Cutting an 11-site piece of the triangular lattice into fragments: lower bounds in the attractive Hubbard model

The sites, with one orbital each, lie on a triangular grid:

 1   2
   3   4   5   6
         7   8   9
      10  11

The 18 nearest-neighbour bonds are 1–2–3–4–5–6, 7–8–9, 10–11, 1–3, 2–4, 4–7, 5–7, 5–8, 6–8, 6–9, 7–10, 7–11 and 8–11. The Hamiltonian is H = −t Σ hᵢⱼ + U Σ nᵢ↑nᵢ↓, where hᵢⱼ = Σσ (c†ᵢσ cⱼσ + h.c.) hops along a bond. Here t = 1 and U = −4, so energies are in units of t.

We bound E₀, the lowest energy of this finite lattice model with 11 electrons, using interacting pieces of at most six sites.

Bounds are rounded outwards (lower ones down, upper ones up, after a tiny safety margin that can shift even round values). Gaps and percentages come from the printed numbers.

From above, the best determinant found gives −28.321 and a Lanczos vector of spin 1/2 over 213,444 determinants gives E₀ ≤ −29.586, with a hopping energy of −13.5. For a lower bound, put xᵢ = nᵢ − 1 and qᵢ = xᵢ²/2. Since Σxᵢ = 0, the on-site terms equal −4Σqᵢ, and any multiple μΣxᵢ can be subtracted. If H is cut into pieces, E₀ is at least the sum of their lowest eigenvalues, each taken over all electron numbers N and spins S (Anderson's bound).

Start with the bonds. Each term is shared equally among those of the 18 pieces that contain it. Here μ = 0. Like pieces share a row.

piece | how many | N, S | energy ≥
−h₁₂ − 2q₁ − (4/3)q₂ | 4 | 2, 0 | −3.0001
−h₂₃ − (4/3)(q₂ + q₃) | 1 | 2, 0 | −2.7749
−h₂₄ − (4/3)q₂ − q₄ | 3 | 2, 0 | −2.6667
−h₄₅ − (q₄ + q₅) | 1 | 2, 0 | −2.5616
−h₄₇ − q₄ − 0.8q₇ | 3 | 2, 0 | −2.5001
−h₆₈ − (4/3)q₆ − 0.8q₈ | 3 | 2, 0 | −2.6033
−h₇₈ − 0.8(q₇ + q₈) | 1 | 2, 0 | −2.4397
−h₇,₁₀ − 0.8q₇ − 2q₁₀ | 2 | 2, 0 | −2.8190

So E₀ ≥ −4×3.0001 − 2.7749 − 3×2.6667 − 2.5616 − 3×2.5001 − 3×2.6033 − 2.4397 − 2×2.8190 = −48.7249. The pieces' ground states disagree: ⟨q₇⟩ is 0.299 in {7, 8} but 0.333 in {7, 10} (the symmetry-averaged trial state has 0.348). Moving a little of a term to the piece where it contributes the higher energy raises the sum.

The next table tunes the shares, then adds a free-electron piece that spans the whole graph (its minimum is −Σ|one-electron levels|), and then lets overlapping pieces trade terms Sᵢ·Sⱼ, xᵢxⱼ and longer hops that cancel in the sum. Each entry has its own tuned μ. A piece that lies inside a larger one is dropped.

pieces | how many | sites in each | equal | tuned | free piece | trades | gap/hopping energy | seconds
bonds | 18 | 2 | −48.73 | −48.65 | −36.14 | −36.14 | 49% | 1.8
stars (a site and its neighbours) | 5 | 4–6 | −33.08 | −31.42 | −31.42 | −31.23 | 12% | 11
connected triples | 31 | 3 | −39.62 | −35.17 | −33.83 | −33.78 | 31% | 11
triangles | 8 | 3 | −35.95 | −35.27 | −33.83 | −33.82 | 31% | 1.4
connected sets of four | 53 | 4 | −38.84 | −32.55 | −32.47 | −32.22 | 20% | 61
fused triangles (joined in pairs where they share a bond) | 6 | 4 | −34.14 | −32.68 | −32.53 | −32.40 | 21% | 1.6

For the stars, the three steps remove 48%, 0% and 5% of the equal shares' gap.

Here is a whole certificate on the stars, with the shares from the column “tuned” rounded. Here μ = 0.32. A piece's slack is its mean in the trial state less its bound.

piece | copies | N, S | energy ≥ | slack
−(h₁₂ + h₁₃) − 0.95h₂₃ − 0.47(h₂₄ + h₃₄) − 4q₁ − 3.66(q₂ + q₃) + 0.35q₄ − 0.32x₁ − 0.33(x₂ + x₃) + 0.03x₄ | 1 | 3, 1/2 | −7.550 | 0.259
−0.05h₂₃ − 0.53(h₂₄ + h₃₄) − 0.69h₄₅ − 0.49h₄₇ − 0.07h₅₇ − 0.34(q₂ + q₃) − 4.18q₄ − 0.49q₅ + 0.04q₇ + 0.01(x₂ + x₃) − 0.29x₄ − 0.1x₅ − 0.04x₇ | 1 | 6, 0 | −4.088 | 0.460
−0.23h₄₅ − 0.08h₄₇ − 0.16h₅₆ − 0.17h₅₇ − 0.11h₅₈ − 0.02h₆₈ − 0.05h₇₈ − 0.3q₄ − 1.26q₅ − 0.11q₆ − 0.09q₇ − 0.04x₄ − 0.08x₅ + 0.02x₆ − 0.03x₇ | 1 | 4, 0 | −1.345 | 0.165
−0.08h₄₅ − 0.43h₄₇ − 0.47h₅₇ − 0.14h₅₈ − 0.62h₇₈ − (h₇,₁₀ + h₁₀,₁₁) − 1.01h₇,₁₁ − 0.57h₈,₁₁ + 0.13q₄ − 0.52q₅ − 4.12q₇ − 0.27q₈ − 4q₁₀ − 4.01q₁₁ − 0.02x₄ − 0.1x₅ − 0.24x₇ + 0.06x₈ − 0.32x₁₀ − 0.42x₁₁ | 1 | 6, 0 | −9.055 | 0.461
−0.84h₅₆ − 0.29h₅₇ − 0.75h₅₈ − 0.98h₆₈ − (h₆₉ + h₈₉) − 0.33h₇₈ + 0.01h₇,₁₁ − 0.43h₈,₁₁ − 1.73q₅ − 3.89q₆ + 0.17q₇ − 3.73q₈ − 4q₉ + 0.01q₁₁ − 0.04x₅ − 0.34x₆ − 0.01x₇ − 0.38x₈ − 0.32x₉ + 0.1x₁₁ | 1 | 5, 1/2 | −9.399 | 0.504

So E₀ ≥ −7.550 − 4.088 − 1.345 − 9.055 − 9.399 = −31.437. The slacks add up to 1.849, which is this certificate's gap up to rounding, and 27% of that lies in the piece on {5, 6, 7, 8, 9, 11}. The best entry in the table of all the cuts gives −31.23 ≤ E₀ ≤ −29.586.